Zero-range trimers of one atom each of ¹⁷⁴Yb, ⁸⁸Sr and ²³Na

One atom each of ¹⁷⁴Yb, ⁸⁸Sr and ²³Na are at rest in the continuum, with orbital angular momentum L = 0. Units are such that ħ²/2m = 23/174, 23/88 and 1. The ¹⁷⁴Yb–²³Na and ⁸⁸Sr–²³Na pairs alone have zero-range s-wave forces, which act only while the third particle's wave number q is below Λ = 1. The scattering length is a₁ = −50, −100, −3000, ∞, 5000, 200 or 40 for the first, with a₂ = ∞. Enclose the trimers' energies E = −B.

Bounds and ranges are rounded outwards (lower ends down, upper ends up), with λ and each entry of Schur's maximum rounded up. Percentage excesses and successive ratios come from the printed bounds.

Counting levels. Below the dimer threshold, the number of levels under −B equals the number of eigenvalues above 1 of the Skorniakov–Ter-Martirosian kernel K(q, q′) on 0 < q < Λ (Birman–Schwinger). With k = ħ²/2m, a pair ij and its spectator l have kinetic energy κp² + νq², where κ = kᵢ + kⱼ and ν = kₗ + kᵢkⱼ/κ, and d(q) is the pair's inverse scattering amplitude. Passing a particle k from a pair κ to a pair κ′ contributes w/(π sin φ) times the Legendre function Q₀(z) = artanh(1/z), where sin φ = k/√(κκ′) and w counts the exchanges:
¹⁷⁴Yb–²³Na has κ = 197/174 and ν ≈ 0.3781, so d₁(q) = √(0.3340q² + (174/197)B) − 1/a₁;
⁸⁸Sr–²³Na has κ = 111/88 and ν ≈ 0.3394, so d₂(q) = √(0.2691q² + (88/111)B) − 1/a₂;
w = 1 and sin φ ≈ 0.8368 give K₁₂ ≈ 0.3804 Q₀[((111/88)q² + (197/174)q′² + B)/(2qq′)]/√(d₁(q) d₂(q′)).
K is symmetric, and its other blocks vanish. These decimals are rounded, and everything is calculated from the unrounded κ, ν and sin φ.

Scale invariance. At B = 1/a = 0 and without the cut-off, each block multiplies q^(is − 1/2) by 2w sinh(φs)/[s sin 2φ cosh(πs/2)], with q measured in units of √κ. At s = 0 these form the matrix [0, 2.1639; 2.1639, 0], whose top eigenvalue is at most λ = 2.164. It falls to 1 at s₀ ∈ [1.00946, 1.00947], so when every a is infinite there is an Efimov tower, with energy ratios tending to exp(2π/s₀) ≈ 505. Since Q₀ is positive and falls as B grows, Schur's test rules out levels below −B if d(q) ≥ λq√(ν/κ) for all q < Λ. Take a₁ = 200, where the threshold is at B ≈ 2.830×10⁻⁵. The worst q is Λ, so B ≤ max of κ(λΛ√(ν/κ) + 1/a)² − νΛ², that is of 1.41 and 1.25.

Sharper tests. A trace of K² or K⁴ below 1 also excludes levels. For two-sided bounds, K is interpolated at n Gauss points on each of about 7 panels (more at shallower depths). Analyticity bounds the error in the Hilbert–Schmidt norm by a δ ∝ 3⁻ⁿ, and no eigenvalue moves by more. For the lowest level:
test | B ≥ | B ≤ | its excess over the best lower bound | time
Schur's test | – | 1.41 | 9300% | <0.01 s
tr K² < 1 | – | 0.0584 | 289% | 0.06 s
tr K⁴ < 1 | – | 0.0314 | 109% | 0.06 s
n = 7, δ ≈ 0.18 | 0.0042 | 0.044 | 193% | 0.09 s
n = 10, δ ≈ 0.0066 | 0.0143 | 0.0157 | 4.7% | 0.1 s
n = 14, δ ≈ 8.2×10⁻⁵ | 0.01499 | 0.01501 | 0.072% | 0.1 s
n = 19, δ ≈ 3.4×10⁻⁷ | 0.01499926 | 0.01499937 | 0.00073% | 0.1 s
At that level K's largest eigenvalues in size are about 1.000, −1.000, 0.273, −0.273 and 0.085; all but the 1 are slack in the traces. As the depth below threshold shrinks, the three highest eigenvalues rise (uncertified; the trace runs over all, unrounded):
depth | first | second | third | tr K²
1 | 0.1188 | 0.00387 | 0.00018 | 0.02824
0.1 | 0.5640 | 0.0853 | 0.0166 | 0.6514
0.01 | 1.080 | 0.3222 | 0.1063 | 2.566
0.001 | 1.443 | 0.6205 | 0.2655 | 5.112
0.0001 | 1.698 | 0.9144 | 0.4594 | 8.024
1×10⁻⁶ | 2.017 | 1.274 | 0.7128 | 12.89
1×10⁻⁸ | 2.089 | 1.332 | 0.7512 | 13.95

The spectrum, with n = 19 (14 for the last column) and up to five levels. Depths are measured from the threshold.
a₁ | threshold B | depths of the levels | any other is shallower than
−50 | 0 | [0.01142, 0.01143] | 4×10⁻¹⁰
−100 | 0 | [0.01279, 0.01280] | 4×10⁻¹⁰
−3000 | 0 | [0.01419, 0.01420]; [2.537×10⁻⁵, 2.538×10⁻⁵] | 4×10⁻¹⁰
∞ | 0 | [0.014240, 0.014241]; [2.7657×10⁻⁵, 2.7659×10⁻⁵]; [5.4780×10⁻⁸, 5.4785×10⁻⁸] | 4×10⁻¹⁰
5000 | 4.529×10⁻⁸ | [0.01427, 0.01428]; [2.903×10⁻⁵, 2.904×10⁻⁵]; [9.400×10⁻⁸, 9.402×10⁻⁸] | 4×10⁻¹⁰
200 | 2.830×10⁻⁵ | [0.01497, 0.01498]; [4.815×10⁻⁵, 4.816×10⁻⁵] | 3×10⁻⁹
40 | 0.0007076 | [0.01756, 0.01757] | 7×10⁻⁸
At a = ∞ successive ratios lie in [514.8, 515.0] and [504.8, 505.0], against the limit of about 505.